The Hartree–Fock weight in triplet KP, from energy moments

KP has a bond of 3.06 Å, with z pointing from K to P. Ĥ is the Coulomb Hamiltonian of 6 electrons (28 more are frozen) in 9 orbitals: 9σ² 10σ² 4π² of Hartree–Fock (ROHF) in def2-TZVP, and the 5 virtual combinations with the largest summed exchange integrals with them. Its rounded integrals define a finite-basis problem, not the continuum one. Energies are in mEh, with totals counted from E(ROHF) = −939.868 Eh. The spin-averaged Fock levels are 9σ −598 (91% on P), 10σ −216 (92% on P), 4π −67 (97% on P), 5π 707, 11σ 713 and 1δ 719. Percentages are uncertified weights of orbitals on atoms and, below, of vectors in excitations i → a of the ROHF determinant (only the largest are listed).

ψ is the lowest of 852 ³A₂ states (in C₂v), with energy E₀. Bound w = |⟨Φ|ψ⟩|², for the ROHF determinant Φ, from its Lanczos coefficients a_k (diagonal) and b_k, which encode its energy moments, and a sharp floor under the second level. Bounds are rounded outwards. Widths are taken from the printed bounds; other table entries, intermediate steps and diagnostics use unrounded values.

As exceptions, (V/D)², the share of the variance and the share of the slack come from the printed numbers.

The second ³A₂ level (49% 10σ → 11σ), rounded down, is β = 464. A verified Cholesky factorization of Ĥ − β plus a rank-one term proves that only ψ lies below it (this step needs the whole matrix, and is not timed below). So w is Φ's whole weight below 464. These are the heaviest excitations in ψ, each with the norm V and mean energy D of its part of ĤΦ, and the first-order weight (V/D)² (all uncertified):
excitation | coupling V | energy D | (V/D)² | weight in ψ
9σ → 1δ | 129 | 946 | 0.019 | 0.014
9σ 10σ → 4π 5π | 108 | 1015 | 0.011 | 0.0080
10σ 4π → 5π 1δ | 115 | 1289 | 0.0080 | 0.0052
10σ 4π → 5π 11σ | 110 | 1349 | 0.0066 | 0.0046
9σ → 11σ | 76 | 975 | 0.0061 | 0.0038

Their V² make up 66% of the variance, b₁² = 299.75². With a₁ = 0, Cantelli's inequality gives w ≥ 464²/(464² + 299.75²) ≈ 0.705. Next, a₂ = 1419.43, so the Ritz values are 709.715 ∓ √(709.715² + 299.75²) = −60.70 and 1480.13. As E₀ is below the first, averaging (Ĥ − 1480.13)² in Φ gives w ≤ (299.75² + 1480.13²)/1540.83² ≈ 0.961 (Gauss). For the other side, the pivots of the Lanczos matrix minus β start from d₁ = −464, with d₂ = 1419.43 − 464 + 299.75²/464 = 1149.1. Closing the chain with a* = β + b₂²/d₂ = 464 + 437.07²/1149.1 = 630.2 makes β an eigenvalue, with the levels −73.6, 464 and 1659.2 (Gauss–Radau) and the lowest eigenvector (1, −0.2454, 0.1524). No spectrum with these moments has less weight below β (Chebyshev–Markov–Stieltjes), so w ≥ 1/(1 + 0.2454² + 0.1524²) ≈ 0.922.

Repeating this for 6 steps (3 ms to find a_k and b_k), the lowest levels also enclose E₀ (Lehmann, Ritz). The last column uses the uncertified w = 0.95218:
k | a_k | b_k | d_k | a* | E₀ ≥ | E₀ ≤ | w ≥ | w ≤ | width/(1 − w)
1 | 0 | 300 | −464 | 270 | −193.7 | 0 | 0.705 | 1 | 6.2
2 | 1419 | 437 | 1149 | 630 | −73.6 | −60.7 | 0.922 | 0.961 | 0.82
3 | 2114 | 751 | 1484 | 845 | −66.0 | −64.3 | 0.9480 | 0.9543 | 0.13
4 | 1994 | 845 | 1149 | 1086 | −65.22 | −64.91 | 0.9511 | 0.9527 | 0.033
5 | 2617 | 828 | 1531 | 912 | −65.060 | −65.016 | 0.95199 | 0.95227 | 0.0059
6 | 2649 | 1127 | 1737 | 1195 | −65.0373 | −65.0284 | 0.952138 | 0.952201 | 0.0013

At k = 3, 66% of the slack is in the lower bound, whose spectrum puts 0.012 at 464. The true second level has 1.5×10⁻⁶, and the heaviest excited levels have 0.0037 at 743 (39% 9σ → 1δ), 0.0093 at 972 (33% 9σ 10σ → 4π 5π) and 0.021 at 1427 (28% 10σ 4π → 5π 1δ), uncertified. Lowering β to 199 or 41 would leave w ≥ 0.935 or 0.868. Knowing E₀ = −65.03 would give Eckart's w ≥ 464/529.03 ≈ 0.877, and Gordon's w ≤ 1/(1 + (65.03/299.75)²) ≈ 0.956, and then [0.9475, 0.9527] at k = 2, [0.95155, 0.95225] at k = 3 and [0.95206, 0.95219] at k = 4.

Varying K–P, with new orbitals each time:
K–P | b₁ | a₂ | b₂ | β | w ≥ (Cantelli) | w at k = 2 | w later | heaviest excitation
2.70 Å | 301 | 1426 | 440 | 465 | 0.704 | [0.922, 0.961] | [0.9511, 0.9527] at k = 4 | 1.3% 9σ → 1δ
3.06 Å | 300 | 1419 | 437 | 464 | 0.705 | [0.922, 0.961] | [0.9511, 0.9527] at k = 4 | 1.4% 9σ → 1δ
3.60 Å | 297 | 1414 | 434 | 463 | 0.708 | [0.923, 0.961] | [0.9515, 0.9531] at k = 4 | 1.4% 9σ → 1δ
4.10 Å | 295 | 1411 | 433 | 462 | 0.710 | [0.924, 0.962] | [0.9518, 0.9534] at k = 4 | 1.5% 9σ → 1δ
4.90 Å | 293 | 1408 | 432 | 462 | 0.713 | [0.925, 0.962] | [0.9522, 0.9538] at k = 4 | 1.5% 9σ → 1δ